The best order of 8 unequal ions in a linear harmonic trap

8 classical particles move on the x axis: 3 of kind A (charge q = 1, trap energy 0.5x²) and 5 of kind B (charge q = 6, trap energy 0.5x²). A pair at distance r adds qq′/r. Find the order in the ground state, and enclose its energy E₀.

Bounds, including the cost of other orders, are rounded outwards (lower ones down, upper ones up), and the closest rival's energy down and its slack up. Percentages come from the printed bounds.

Clusters first. Write each trap energy as kx²/2. The k total 8, so Lagrange's identity bounds the trap energy below by Σ_pairs kk′r²/16, and each pair can be minimized alone.
pair | number | energy | best r | minimum
AA | 3 | (1/16)r² + 1/r | 2 | 0.7500
AB | 15 | (1/16)r² + 6/r | 3.634 | 2.4764
BB | 10 | (1/16)r² + 36/r | 6.604 | 8.1770
So E₀ ≥ 121.16. The sum of a triple's three such pair energies has the minimum (certified as below) AAA 2.510 (×1), AAB 5.968 (×15), BAB 13.158 (×30), BBB 27.370 (×10). Each pair lies in 6 triples, and dividing the total by 6 gives E₀ ≥ 126.74. The 70 clusters of 4, divided by 15, give 135.28. The 56 clusters of 5, divided by 20, give 143.07.

In a fixed order each pair energy is convex in x′ − x, so it lies above its tangent at trial positions, a constant force qq′/r². The particles then decouple. With G the net force on one from the others, minimizing kx²/2 − Gx gives E ≥ E_trial − Σ (kx − G)²/(2k) for that whole order. Take BBAAABBB at −6.05, −3.08, −1.44, −0.77, −0.12, 1.21, 3.68, 6.56. For each later particle, a row gives the distance, the pair energy and the force on that particle.
B₁ | 2.97, 12.12121, 4.0812 | 4.61, 1.30152, 0.2823 | 5.28, 1.13636, 0.2152 | 5.93, 1.0118, 0.1706 | 7.26, 4.95868, 0.683 | 9.73, 3.6999, 0.3803 | 12.61, 2.85488, 0.2264
B₂ | 1.64, 3.65854, 2.2308 | 2.31, 2.5974, 1.1244 | 2.96, 2.02703, 0.6848 | 4.29, 8.39161, 1.9561 | 6.76, 5.32544, 0.7878 | 9.64, 3.73444, 0.3874
A₃ | 0.67, 1.49254, 2.2277 | 1.32, 0.75758, 0.5739 | 2.65, 2.26415, 0.8544 | 5.12, 1.17188, 0.2289 | 8, 0.75, 0.0938
A₄ | 0.65, 1.53846, 2.3669 | 1.98, 3.0303, 1.5305 | 4.45, 1.34831, 0.303 | 7.33, 0.81855, 0.1117
A₅ | 1.33, 4.51128, 3.3919 | 3.8, 1.57895, 0.4155 | 6.68, 0.8982, 0.1345
B₆ | 2.47, 14.5749, 5.9008 | 5.35, 6.72897, 1.2578
B₇ | 2.88, 12.5, 4.3403
particle | G | kx | slack
B₁ | −6.039 | −6.05 | 6.1×10⁻⁵
B₂ | −3.0901 | −3.08 | 5.1×10⁻⁵
A₃ | −1.4656 | −1.44 | 0.00033
A₄ | −0.7448 | −0.77 | 0.00032
A₅ | −0.1457 | −0.12 | 0.00033
B₆ | 1.2573 | 1.21 | 0.0011
B₇ | 3.676 | 3.68 | 8.0×10⁻⁶
B₈ | 6.5519 | 6.56 | 3.3×10⁻⁵
The rows' pair energies sum to 27.08435 + 25.73446 + 6.43615 + 6.73562 + 6.98843 + 21.30387 + 12.5, and the trap adds 53.40495. The minimum for BBAAABBB is therefore in [160.1855, 160.1879].

trial for BBAAABBB | lower | upper | gap/E₀
equal spacing 1.8 from −6.3, matched to the equilibrium | −43 | 185 | 142%
equilibrium rounded to 0.1 | 159.0 | 160.3 | 0.81%
equilibrium rounded to 0.01 | 160.1855 | 160.1879 | 0.0015%
equilibrium rounded to 0.001 | 160.187639 | 160.187698 | 3.7×10⁻⁵%
Measured from the final upper bound, the cluster bounds leave 24%, 21%, 16% and 11%.

The closest rival, BBAABABB, taken at −6.19, −3.25, −1.58, −0.89, 0.4, 1.72, 3.44, 6.35, has the unbalanced forces −0.013, 0.046, −0.042, 0.094, −0.089, −0.007, −0.017, 0.027, so it can't go below its energy less its slack, 161.142 − 0.011 = 161.131. Certifying all 28 orders (up to reflection) at their equilibria, in interval arithmetic, took 0.07 s. The table has the lowest 14 and the highest two.
rank | order | spacings | E, at least
1 | BBAAABBB | 2.97, 1.64, 0.67, 0.65, 1.33, 2.47, 2.88 | 160.187694
2 | BBAABABB | 2.94, 1.66, 0.70, 1.28, 1.32, 1.72, 2.92 | 161.142
3 | BABAABBB | 2.33, 1.26, 1.43, 0.68, 1.37, 2.45, 2.86 | 164.69
4 | BABABABB | 2.32, 1.24, 1.49, 1.35, 1.30, 1.72, 2.90 | 166.03
5 | BABBAABB | 2.30, 1.21, 2.25, 1.26, 0.69, 1.67, 2.93 | 166.57
6 | BAABABBB | 2.30, 0.70, 1.17, 1.39, 1.43, 2.44, 2.84 | 167.75
7 | BAABBABB | 2.29, 0.69, 1.15, 2.18, 1.29, 1.72, 2.88 | 169.61
8 | BAAABBBB | 2.29, 0.69, 0.62, 1.15, 2.23, 2.42, 2.82 | 169.83
9 | BABABBAB | 2.31, 1.22, 1.48, 1.33, 2.23, 1.20, 2.29 | 171.69
10 | ABBAABBB | 1.13, 2.37, 1.41, 0.68, 1.37, 2.44, 2.85 | 174.92
11 | BAABBBAB | 2.28, 0.68, 1.13, 2.17, 2.22, 1.18, 2.28 | 175.50
12 | ABBABABB | 1.12, 2.35, 1.47, 1.35, 1.29, 1.72, 2.89 | 176.50
13 | ABBBAABB | 1.10, 2.32, 2.24, 1.24, 0.68, 1.66, 2.91 | 177.29
14 | ABABABBB | 1.16, 1.69, 1.24, 1.37, 1.43, 2.43, 2.83 | 177.42
27 | ABABBBBA | 1.12, 1.66, 1.19, 2.14, 2.20, 2.27, 1.08 | 196.86
28 | AABBBBBA | 0.66, 1.01, 2.10, 2.14, 2.19, 2.25, 1.07 | 204.22
The first equilibrium's energy is at most 160.187695. So 160.187694 ≤ E₀ ≤ 160.187695, and the ground state is BBAAABBB. Any inequivalent order costs at least 0.95 more, about 0.59% of E₀.